H at 0.6 bohr from a hard wall: finding a lower bound with a short, complete proof

An electron moves at distance r from a nucleus of charge 1 fixed at the origin. A hard wall confines it to z ≥ −0.6. E is the ground-state energy. In atomic units
  H = −∇²/2 + V, with V = −1/r.
A large variational calculation gives a computed E, which guides the searches but is not used in the proofs. The task is to prove a lower bound without a basis set, and to find an upper bound.

The configurations are |z| ≤ r with z ≥ −0.6. The lowest state is unique and has no nodes, so it is a function of r and z. With Δ = ∇²,
  |∇r|² = 1, |∇z|² = 1, ∇r·∇z = z/r, Δr = 2/r, Δz = 0.

The local energy of φ = exp(−S) is
  W = Hφ/φ = V + ΔS/2 − |∇S|²/2.
For any state ψ of this form, integration by parts gives ⟨ψ|H − W|ψ⟩ = ∫|∇ψ − ψ∇φ/φ|²/2 ≥ 0, so E ≥ inf W (Barta's inequality). Here S must be finite inside the region. It may have cusps, but no kink across a surface, which would add a delta function to W. To be checked by hand, the proof must be short, so allow at most 25 terms in the numerator of W minus a constant, as one fraction in r and z. Limits are for ε → 0⁺. Proved bounds are rounded outwards, the window comes from the printed bounds, and its percentage is rounded up.

A beam search adds simple terms to S one at a time, within that limit, with constants sized from the variational calculation. At each step it keeps up to three forms of S, judged by their gap to the computed E and the length of the numerator, and in all it tries about 25. The steps below retrace the winning form, and show in hindsight that all but the last fall short of the final bound. Each new term is compared with others that are picked afterwards, from those that do clearly worse, or from the best few of those that are too long for the search.

Start with S = αr + βz + γ ln(0.6 + z), for which
  W = (α − 1)/r − α²/2 − γ/(2(0.6 + z)²) − (β + γ/(0.6 + z))²/2 − αz(β + γ/(0.6 + z))/r.
A search over simple configurations finds a few that bound inf W from above.
  At r = ε, z = ε (at the origin, along +z), εW tends to C₁ = α − 1, which must not be negative.
  At r = 1/ε + 1, z = 1 (far away, at 90° to +z), W tends to W₁ = −α²/2 − β²/2 − 5βγ/8 − 25γ²/128 − 25γ/128.
  At r = 1/ε, z = 1/ε (far away, along +z), W tends to W₂ = −α²/2 − αβ − β²/2.
So inf W ≤ 2W₁/3 + W₂/3 + C₁ = −α²/2 − αβ/3 − β²/2 − 5βγ/12 − 25γ²/192 + α − 25γ/192 − 1 = −83/192 − (3α + β − 3)²/18 − (32β + 15γ + 12)²/2304 − (5γ − 2)²/768. Whatever the coefficients, that is at most −0.43.

Some candidates for a term δf, with all the coefficients optimized (computed):
  f | terms in the numerator | best δ | inf W
  r²/(3 + r) | 23 | −0.49 | −0.363
  z³/r² | 21 | no gain (meaning under about 1% of what is left to gain)
  ln(2 + r + z) | 18 | 1.1 | −0.284
  z/(3 + r)² | 35 | no gain
  ln(1 + r) | 15 | 0.58 | −0.363
  1/(2 + r + z) | 33 | −2.2 | −0.260
The winning form has f = ln(2 + r + z), for which Δf = 4/(r(2 + r + z)²), so that S = αr + βz + γ ln(0.6 + z) + δ ln(2 + r + z).
The optimum has α ≈ 0.637, β ≈ −0.171, γ ≈ −0.658 and δ ≈ 1.07. To leave room to round the coefficients, aim for E ≥ −0.3. No short proof of that is found, so settle for E ≥ −0.32.

Round the coefficients to fractions one at a time, optimizing the rest again. Repeat with larger denominators, and keep the shortest proof found. With S = 3r/5 − z/5 − 3 ln(0.6 + z)/5 + ln(2 + r + z),
  ∂S/∂r = 3/5 + 1/(2 + r + z) = (11 + 3r + 3z)/(5(2 + r + z))
  ∂S/∂z = −1/5 + 1/(2 + r + z) − 3/(5(0.6 + z)) = −(21 + 18r + 3z + 5rz + 5z²)/(5(2 + r + z)(3 + 5z))
  ΔS = 6/(5r) + 2/(r(2 + r + z)) − 2/(2 + r + z)² − 2z/(r(2 + r + z)²) + 3/(5(0.6 + z)²)
Multiply W + 0.32 by D = 50r(2 + r + z)²(3 + 5z)², which is positive, one part at a time:
  D(V + 0.32) = −1800 − 1224r − 7800z + 126r² − 4404rz − 11450z² + 144r³ + 708r²z − 4336rz² − 6500z³ + 480r³z + 1310r²z² − 420rz³ − 1250z⁴ + 400r³z² + 800r²z³ + 400rz⁴
  DΔS/2 = 1980 + 2580r + 7680z + 1770r² + 5640rz + 9370z² + 375r³ + 1650r²z + 5175rz² + 3900z³ + 750r²z² + 1500rz³ + 750z⁴
  D|∇S|²/2 = r(11 + 3r + 3z)²(3 + 5z)² − 2z(11 + 3r + 3z)(21 + 18r + 3z + 5rz + 5z²)(3 + 5z) + r(21 + 18r + 3z + 5rz + 5z²)²
    = 1530r − 1386z + 1350r² + 2784rz − 2886z² + 405r³ + 2136r²z + 1987rz² − 1344z³ + 450r³z + 1770r²z² + 590rz³ − 730z⁴ + 250r³z² + 350r²z³ − 50rz⁴ − 150z⁵
  N = D(W + 0.32) = 180 − 174r + 1266z + 546r² − 1548rz + 806z² + 114r³ + 222r²z − 1148rz² − 1256z³ + 30r³z + 290r²z² + 490rz³ + 230z⁴ + 150r³z² + 450r²z³ + 450rz⁴ + 150z⁵
First put r = v + z, with z ≥ 0 and v ≥ 0. Then
  N = 180 − 174v + 1092z + 546v² − 456vz − 196z² + 114v³ + 564v²z − 362vz² − 2068z³ + 30v³z + 380v²z² + 1160vz³ + 1040z⁴ + 150v³z² + 900v²z³ + 1800vz⁴ + 1200z⁵
Rounding each coefficient down gives N ≥ 10Q, where
  Q = 18 − 18v + 100z + 54v² − 46vz − 20z² + 11v³ + 56v²z − 37vz² − 210z³ + 3v³z + 38v²z² + 110vz³ + 100z⁴ + 15v³z² + 90v²z³ + 180vz⁴ + 120z⁵
    = (2 + 7z)(6 − 3v − 8z²)²/4 + vz(4 − 5z)²(8 + 5z)/4 + 5z(3 + 4z)(4 − v − 5z)²/8 + 7z + 99v²/2 + 63z² + 11v³ + 307v²z/8 + vz²/4 + 89z³/8 + 3v³z + 71v²z²/2 + vz³ + 11z⁴/2 + 15v³z² + 90v²z³ + 595vz⁴/4 + 8z⁵
For the remaining configurations put r = 3/5 − 3v/5 + w and z = 3v/5 − 3/5, with 0 ≤ v ≤ 1 and w ≥ 0. Then
  N = 360 − 1224v + 960w + 1044v² − 684vw + 690w² − 450v²w − 216vw² + 150w³ + 72v²w² − 90vw³ + 54v²w³
    = 29v(2 − 3v − 5w + 8vw)² + 67(4 − 7v)²/4 + 8(1 − v)(3 − 5v)² + 5(1 − v)(4 − 7v)²/4 + 2w(1 − v)(212 + 45w² + 928v²w) + 4w(1 − v)²(134 + 348v + 125w) + 190w² + v³/4 + 59vw² + 60w³ + 36v²w² + 54v²w³
In the final forms, every term is a product of squares and of factors that are nonnegative in the allowed ranges, so W ≥ −0.32 everywhere, and E ≥ −0.32.

For an upper bound, try ψ = P exp(−S), with S = α(r + z) and P equal to (0.6 + z) times a polynomial. With the parameters optimized (computed), a constant polynomial gives −0.148.
For one more term in it, 11 candidates are tried. The best, and a few of those that do clearly worse, would give:
  r − z: −0.189
  z: −0.178
  rz²: −0.177
  r²: −0.157
Keep r − z.
The other 10 are tried for the next term, and are listed in the same way:
  rz²: −0.193
  z²: −0.198
  r³: −0.193
  r²: −0.194
  z: −0.190
Keep z².

Take S = 3(r + z)/5 and P = (0.6 + z)(6 − r + z + z²). By the variational principle E ≤ ⟨WP² + |∇P|²/2⟩/⟨P²⟩, where ⟨X⟩ is the mean of X with weight exp(−2S). Here
  W = V + ΔS/2 − |∇S|²/2 = −2/(5r) − 9/25 − 9z/(25r)
  P² = 324/25 − 108r/25 + 1188z/25 + 9r²/25 − 378rz/25 + 1377z²/25 + 6r²z/5 − 378rz²/25 + 708z³/25 + r²z² − 22rz³/5 + 394z⁴/25 − 2rz⁴ + 16z⁵/5 + z⁶
  |∇P|²/2 = 549/25 − 99z/(25r) − 33r/5 − 213z²/(25r) + 558z/25 + r²/2 − 16rz/5 − 5z³/r + 1321z²/50 − 3rz² − 3z⁴/r + 48z³/5 + 9z⁴/2
Put r = v + w and z = v − w. The volume element is proportional to v + w, with w from 0 to 0.6 + v and v from 0 to ∞. Every integrand is then a polynomial times an exponential, and ∫vⁿ exp(−kv) = n!/kⁿ⁺¹.
With the exact means, ⟨P²⟩ ≈ 37.42 and ⟨WP² + |∇P|²/2⟩ ≈ −7.373, which proves E ≤ −0.197.

Together, −0.32 ≤ E ≤ −0.197, a window of 0.123. The continuum starts at 0, so the state is bound, and the window is at most 63% of its binding energy.